Hydrogen in a spherical cavity with a Neumann wall: Temple and Lehmann bounds

In atomic units, H = −½∇² − 1/r acts in the 3D continuum region r < 4, with ∂ψ/∂r = 0 at r = 4. Enclose E, the lowest level with ℓ = 2. Levels are counted within that sector.

Bounds, including intermediate ones, are rounded outwards (lower ones down, upper ones up). Gaps and percentages come from the printed numbers.

If E < ρ ≤ E₂, the second level, then (H − E)(H − ρ) ≥ 0. That gives Temple's E ≥ ⟨H⟩ − variance/(ρ − ⟨H⟩) whenever ⟨H⟩ < ρ. A polynomial with one node whose local energy Hψ/ψ is proved to exceed 1.19 shows that E₂ does too. Rounding down, take ρ = 1.1.

Put r = 4x and write the radial function as r² f(x). On 0 < x < 1,
  Hf = [−x f″ − 6f′ − 8f]/(32x).
The measure is x⁶ dx, and f needs f′(1) = −2f(1). The first three basis functions are
  f₁ = 3 − 2x,  Hf₁ = −(3/8)/x + 1/2
  f₂ = 4x − 3x²,  Hf₂ = −(3/4)/x + 5/16 + (3/4)x
  f₃ = 5x² − 4x³,  Hf₃ = −35/16 + (7/4)x + x²
i, j | ⟨fᵢ, fⱼ⟩ | ⟨fᵢ, Hfⱼ⟩ | ⟨Hfᵢ, Hfⱼ⟩
1, 1 | 29/126 | 1/112 | 3/2240
1, 2 | 19/90 | 13/1344 | 29/8960
2, 2 | 97/495 | 11/840 | 39/4480
1, 3 | 32/165 | 29/2880 | 11/2304
2, 3 | 2/11 | 49/3168 | 77/5760
3, 3 | 73/429 | 31/1584 | 457/21120

Alone, f₁ has ⟨H⟩ = 9/232 ≈ 0.03879 and variance 0.004314. Subtracting 0.004314/1.061 ≈ 0.00407 gives E ≥ 0.03472.
The 2×2 secular equation 265216ε² − 337600ε + 11605 = 0 has roots 0.035358 and 1.2376 (rounded up), so E ≤ 0.035358. Lehmann's vector, which maximizes the Temple bound, is near
  f = 3f₁ − f₂ = 9 − 10x + 3x²,
  Hf = −(3/8)/x + 19/16 − (3/4)x,
with ⟨H⟩ = 3927/110960 ≈ 0.0353911 and variance 8.579e-5. Subtracting 8.579e-5/1.065 ≈ 0.0000806 gives E ≥ 0.0353105.
The 3×3 secular equation ε³ − 4.40742ε² + 3.94844ε − 0.134062 ≈ 0 has roots 0.035336, 1.1937 and 3.1785 (rounded up), so E ≤ 0.035336. Lehmann's vector is near
  f = 35f₁ − 17f₂ + 3f₃ = 105 − 138x + 66x² − 12x³,
  Hf = −(3/8)/x + 45/8 − (15/2)x + 3x²,
with ⟨H⟩ = 39286/1111789 ≈ 0.0353358416 and variance 3.226e-7. Subtracting 3.226e-7/1.065 ≈ 0.0000003029 gives E ≥ 0.035335538.

More polynomials close the gap, which is given relative to Δ = E₂ − E ≈ 1.15:
functions | Ritz upper | Temple with Ritz's vector | Lehmann lower | gap/Δ | seconds
1 | 0.0388 | 0.0347 | 0.0347 | 0.0036 | 0.001
2 | 0.035358 | 0.035289 | 0.035314 | 3.8e-5 | 0.002
3 | 0.03533569 | 0.03533550 | 0.03533554 | 1.3e-7 | 0.003
4 | 0.0353356555187 | 0.0353356555155 | 0.0353356555161 | 2.3e-12 | 0.004

At ρ = 1.1, raising the lower bound from 0.03533554 to 0.0353356555161 closes 77% of the 3-function gap.

Local-energy bounds on the same level as the outer wall moves:
outer wall's r | lower | upper
2.8 | 0.2659 | 0.2660
3.6 | 0.0828 | 0.0829
4 | 0.0353 | 0.0354
5.2 | −0.0359 | −0.0358
The level crosses zero between r = 4 and 5.2.